Two bosons on a ring with two barriers

Two bosons (ħ = m = 1) move in the continuum on a ring of circumference 4, with −2 ≤ x ≤ 2, in the potential v(x) = 2χ[−1.25, −0.75] + 0.5χ[0.75, 1.25], where χ is 1 on its interval and 0 elsewhere. They have the Rydberg-dressed repulsion w(r) = 1/[1 + (r/2)⁶] along the chord r = (4/π)|sin(πΔx/4)|. E is the lowest level without flux. What does a flux Φ of half a quantum do?

Bounds, including those on w and one-particle levels, are rounded outwards (lower ones down, upper ones up). Tabulated gaps come from the printed numbers.

The lowest one-particle levels are:
Φ | orbital | free wavenumber | energy to first order in v | certified at least
0 | 1 | 0 | 0 + 0.312 | 0.243
0 | 2, 3 | ±(1/2)π | 1.234 + 0.313 ± 0.281 | 1.263, 1.799
½ | 1, 2 | ±(1/4)π | 0.308 + 0.313 ± 0.183 | 0.431, 0.693
Dropping w gives E ≥ 2 × 0.243 = 0.486, and w ≥ w(4/π) ≥ 0.937 raises that to 1.423.

A preliminary trial state gives E ≤ 1.47. Bazley's inequality w ≥ P[P(w + c)⁻¹P]⁻¹P − c holds for any projection P and shift c > 0. If P keeps the orbital products with energy under the cutoff 1.47 + c, all others stay at or above 1.47, and a finite matrix gives the bound. For the orbitals (1,1) alone, ⟨w⟩ ≈ 0.981 would become 1/0.6753 − 0.5 ≈ 0.981 at c = 0.5. The cutoff 1.97 keeps (1,1) and (1,2), where 1/(w + 0.5) ≈ [[0.675, 0], [0, 0.669]]. From unrounded entries and orbital energies, H becomes [[1.46698, 0], [0, 2.50160]], which gives 1.466. The final trial state's main configurations in the first eight orbitals have these uncertified weights.
orbitals | energy | in that matrix's lowest state | in the final trial state
(1,1) | 2 × 0.243 = 0.486 | 1.0000 | 0.9999
all others | – | under 0.0005 | 0.0001

Rayleigh–Ritz gives upper bounds, and gaps are relative to w's effect, 0.981.
c | cutoff | states | lower | upper | gap | time
0.5 | 1.97 | 2 | 1.46697 | 1.46736 | 0.040% | 20 ms
3 | 4.47 | 6 | 1.467110 | 1.467168 | 0.0059% | 20 ms
10 | 11.47 | 15 | 1.467120 | 1.467161 | 0.0042% | 20 ms
30 | 31.47 | 42 | 1.467120 | 1.467161 | 0.0042% | 20 ms
At the fixed cutoff 11.47, c = 0.5 gives 1.467119, c = 5 gives 1.467120, c = 10 gives 1.467120 and c = 11 gives only the omitted states' 11.47 − 11 = 0.47. Altogether 1.467120 ≤ E ≤ 1.467161. Even without w, the enclosures of the orbital energies would leave a gap of 3.9×10⁻⁵.

The same method encloses the other state.
state | bound without w | main orbitals and weight | lower | upper | minus E
lowest level at Φ = ½ | 0.862 | (1,1), over 99% | 1.848483 | 1.848496 | [0.381322, 0.381376]
The flux raises the ground state by between 0.381322 and 0.381376.

Other repulsions give:
w | ground state at Φ = 0 | at Φ = ½ | shift
0.1/[1 + (r/2)⁶] | [0.58430, 0.58435] | [0.96102, 0.96105] | [0.37667, 0.37675]
0.25/[1 + (r/2)⁶] | [0.73146, 0.73151] | [1.10897, 1.10899] | [0.37746, 0.37753]
0.5/[1 + (r/2)⁶] | [0.97670, 0.97675] | [1.35551, 1.35553] | [0.37876, 0.37883]
1.5/[1 + (r/2)⁶] | [1.95743, 1.95748] | [2.34129, 2.34132] | [0.38381, 0.38389]